NO¹⁴⁺ at a bond length of 1, 5dπ state: a lower bound for an excited state, by cutting at its nodes

An electron moves around two fixed nuclei on the z axis: A, of charge 8, at z = −0.5, and B, of charge 7, at z = 0.5. Its distances are a from A and b from B. In atomic units, without the constant Coulomb energy between A and B,
  H = −∇²/2 + V, with V = −8/a − 7/b.
Use the prolate spheroidal coordinates λ = a + b and μ = a − b, and let p = λ² − μ², so that λ ≥ 1, −1 ≤ μ ≤ 1 and V = 2μ/p − 30λ/p. The eigenfunctions with angular momentum 1 about the axis can be taken to be (x + iy) times a function of λ times a function of μ. E is the energy of the one with two nodes in λ and one node in μ, named here by its united-atom limit. Numerically, E ≈ −4.33151 (computed). The task is to prove E ≥ −4.35 without a basis set.

With the factor x + iy taken out, 0.5p(H + 4.35) acts as the sum of
  L = −(λ² − 1)∂²/∂λ² − 4λ∂/∂λ + 2.175λ² − 15λ and
  M = −(1 − μ²)∂²/∂μ² + 4μ∂/∂μ + μ − 2.175μ².
Let F be L's eigenvalue with two nodes, and G be M's with one node. If −4.35 is replaced by a higher energy, F + G falls, because p > 0, and it vanishes at E. So the claim is that F + G ≥ 0. Numerically F ≈ −2.9818 and G ≈ 3.0741, so the two lower bounds can afford to lose 0.0923 between them.

To bound an eigenvalue with n nodes, cut the range at any n points. Vanishing there is n conditions, so by the min–max principle the eigenvalue is at least the lowest of the pieces' own lowest eigenvalues, for functions that vanish at the cuts. Nothing is lost if the cuts are at the true nodes. By Barta's inequality, a piece's lowest eigenvalue is at least the infimum of w = Lφ/φ, or Mφ/φ, for any smooth φ that is positive inside it. Take φ to be exp(−S) times a factor that vanishes at the cuts, with separate coefficients in S on each piece. Each round works on one variable, and first tries moving its cuts, if any are free to move. If there are none, or that wins back too little of the loss, it adds a term instead. The terms to try are drawn at random from a short list, with some constants sized from the computed mean of λ on its outermost piece. They are judged by the total over the pieces, since moving the cuts can share out a gain. Optimized values are only computed. The losses come from the printed numbers, as does the final percentage, which is rounded up.

A hydrogen-like 5d orbital with this energy has its radial nodes at r ≈ 0.738 and 1.64. At that distance from the axis in the midplane, λ = √(1 + 4r²), so first cut at λ = 1.8 and 3.4.
On 1 ≤ λ ≤ 1.8, with φ = (1.8 − λ) exp(−αλ),
  w = −α²(λ² − 1) + (4α − 15)λ + 2.175λ² − 2α(λ² − 1)/(1.8 − λ) + 4λ/(1.8 − λ).
The best choice is α ≈ 1.32, for which inf w ≈ −3.4.
On 1.8 ≤ λ ≤ 3.4, with φ = (3.4 − λ)(λ − 1.8) exp(−αλ),
  w = −α²(λ² − 1) + (4α − 15)λ + 2.175λ² − (2 + 20.8λ − 10λ²)/((3.4 − λ)(λ − 1.8)) + 2α(5.2 − 2λ)(λ² − 1)/((3.4 − λ)(λ − 1.8)).
The best choice is α ≈ 1.16, for which inf w ≈ −2.0.
On λ ≥ 3.4, with φ = (λ − 3.4) exp(−αλ),
  w = −α²(λ² − 1) + (4α − 15)λ + 2.175λ² + 2α(λ² − 1)/(λ − 3.4) − 4λ/(λ − 3.4).
The best choice is α ≈ 1.01, for which inf w ≈ −7.1.

First cut μ at the node of the united atom's spherical harmonic, μ = 0.
On −1 ≤ μ ≤ 0, with φ = −μ exp(−αμ),
  w = 2α(1 − μ²)/μ + 4 − α²(1 − μ²) + (1 − 4α)μ − 2.175μ².
The best choice is α ≈ 0.000, for which inf w ≈ 0.83.
On 0 ≤ μ ≤ 1, with φ = μ exp(−αμ),
  w = 2α(1 − μ²)/μ + 4 − α²(1 − μ²) + (1 − 4α)μ − 2.175μ².
The best choice is α ≈ 0.000, for which inf w ≈ 2.83.

Round 1. The bounds lose 4.1 on F and 2.2 on G, so work on F. The lowest piece is λ ≥ 3.4. A piece's level rises as it shrinks, so adjust the cuts numerically, towards equal bounds. Rounded, the new cuts are at λ = 1.86 and 3.65, and inf w on the pieces is −4.27, −4.17 and −4.31.

Round 2. The bounds lose 1.3 on F and 2.2 on G, so work on G. The lowest piece is −1 ≤ μ ≤ 0. A piece's level rises as it shrinks, so adjust the cut numerically, towards equal bounds. Rounded, the new cut is at μ = −0.08, and inf w on the pieces is 1.82 and 1.88.

Round 3. The bounds lose 1.3 on F and 1.3 on G, so work on F. An attempt to move the cuts gains little. The piece whose bound is furthest below its own computed level is λ ≥ 3.65, where the best S is about λ, for which w is 54.0, 0.8, −3.9, 19.2 and 139.8 at λ = 3.8, 4.4, 5.7, 8.9 and 15.2. Try another term in S:
  term | inf w on each piece
  λ² | −3.87, −3.74, −4.31
  1/(1 + λ) | −3.92, −3.53, −1.02
  ln(1 + λ) | −3.89, −3.60, −2.22
  ln(5 + λ) | −3.86, −3.67, −3.04
  1/λ | −3.98, −3.64, −0.95
On the unbounded piece, λ² or λ³ would send w to −∞, so neither is ever used there, and the last entry in such a row is just the old bound.
Keep 1/(1 + λ), which has the highest total, so that S = αλ + β/(1 + λ).

Round 4. The bounds lose 0.94 on F and 1.3 on G, so work on G. An attempt to move the cut gains little. The piece whose bound is furthest below its own computed level is −0.08 ≤ μ ≤ 1, where the best S is about 0.162μ, for which w is 4.0, 3.9, 3.5, 3.0 and 2.3 at μ = 0, 0.2, 0.5, 0.7 and 0.9. Try another term in S:
  term | inf w on each piece
  1/(2 + μ) | 2.816, 3.103
  1/(2 − μ) | 2.914, 3.028
  μ⁴ | 2.719, 2.864
  ln(1 + μ²) | 2.777, 2.958
Keep 1/(2 − μ), which has the highest total, so that S = αμ + β/(2 − μ).

Round 5. The bounds lose 0.94 on F and 0.16 on G, so work on F. The lowest piece is 1 ≤ λ ≤ 1.86. A piece's level rises as it shrinks, so adjust the cuts numerically, towards equal bounds. Rounded, the new cuts are at λ = 1.797 and 3.498, and inf w on the pieces is −3.057, −3.045 and −3.056.

Round 6. The bounds lose 0.075 on F and 0.16 on G, so work on G. The lowest piece is −1 ≤ μ ≤ −0.08. A piece's level rises as it shrinks, so adjust the cut numerically, towards equal bounds. Rounded, the new cut is at μ = −0.088, and inf w on the pieces is 2.975 and 2.972.

Round 7. The bounds lose 0.075 on F and 0.10 on G, so work on G. An attempt to move the cut gains little. The piece whose bound is furthest below its own computed level is −0.088 ≤ μ ≤ 1, where the best S is about 0.332μ − 0.67/(2 − μ), for which w is 3.54, 3.39, 3.08, 2.97 and 3.29 at μ = 0, 0.2, 0.5, 0.7 and 0.9. Try another term in S:
  term | inf w on each piece
  μ³ | 3.007, 3.018
  μ⁶ | 2.999, 3.069
  ln(2 − μ) | 3.007, 3.101
  μ⁴ | 3.004, 3.108
  μ² | 3.008, 3.123
Keep μ², which has the highest total, so that S = αμ + β/(2 − μ) + γμ².

Round 8. The bounds lose 0.075 on F and 0.066 on G, so work on F. An attempt to move the cuts gains little. The piece whose bound is furthest below its own computed level is λ ≥ 3.498, where the best S is about 1.357λ + 13.86/(1 + λ), for which w is 5.256, −2.998, −3.007, −2.759 and 9.365 at λ = 3.6, 4.3, 5.5, 8.7 and 15. Try another term in S:
  term | inf w on each piece
  λ² | −2.997, −2.990, −3.056
  ln(1 + λ) | −3.000, −2.983, −3.029
  1/(5 + λ) | −2.999, −2.983, −3.027
  λ³ | −2.995, −2.995, −3.056
  ln(λ) | −3.008, −3.002, −3.031
Keep 1/(5 + λ), which has the highest total, so that S = αλ + β/(1 + λ) + γ/(5 + λ).

Round 9. The bounds lose 0.045 on F and 0.066 on G, so work on G. The lowest piece is −1 ≤ μ ≤ −0.088. A piece's level rises as it shrinks, so adjust the cut numerically, towards equal bounds. Rounded, the new cut is at μ = −0.0965, and inf w on the pieces is 3.0735 and 3.0736.

The bounds are now about −3.0267 and 3.0735, whose sum is safely positive. So it is enough to prove F ≥ −3.05 and G ≥ 3.05. On each piece, try subsets of the terms, and keep the fewest that leave room for rounding. Round their coefficients one at a time, optimizing the rest again. With these rounded coefficients, each piece's inequality is one for a polynomial on an interval, and is proved by Bernstein subdivision:
  1 ≤ λ ≤ 1.797: φ = (1.797 − λ) exp(−S) with S = 2.87λ + 60/(5 + λ) gives w ≥ −3.05
  1.797 ≤ λ ≤ 3.498: φ = (3.498 − λ)(λ − 1.797) exp(−S) with S = 1.5λ + 21/(5 + λ) gives w ≥ −3.05
  λ ≥ 3.498: φ = (λ − 3.498) exp(−S) with S = 1.32λ + 16.2/(1 + λ) − 10/(5 + λ) gives w ≥ −3.05
  −1 ≤ μ ≤ −0.0965: φ = (−0.0965 − μ) exp(−S) with S = 0.16μ − 0.15μ² gives w ≥ 3.05
  −0.0965 ≤ μ ≤ 1: φ = (0.0965 + μ) exp(−S) with S = 0.17μ − 0.16μ² gives w ≥ 3.05
Hence F + G ≥ 0, and E ≥ −4.35, which is within 0.43% of the computed E.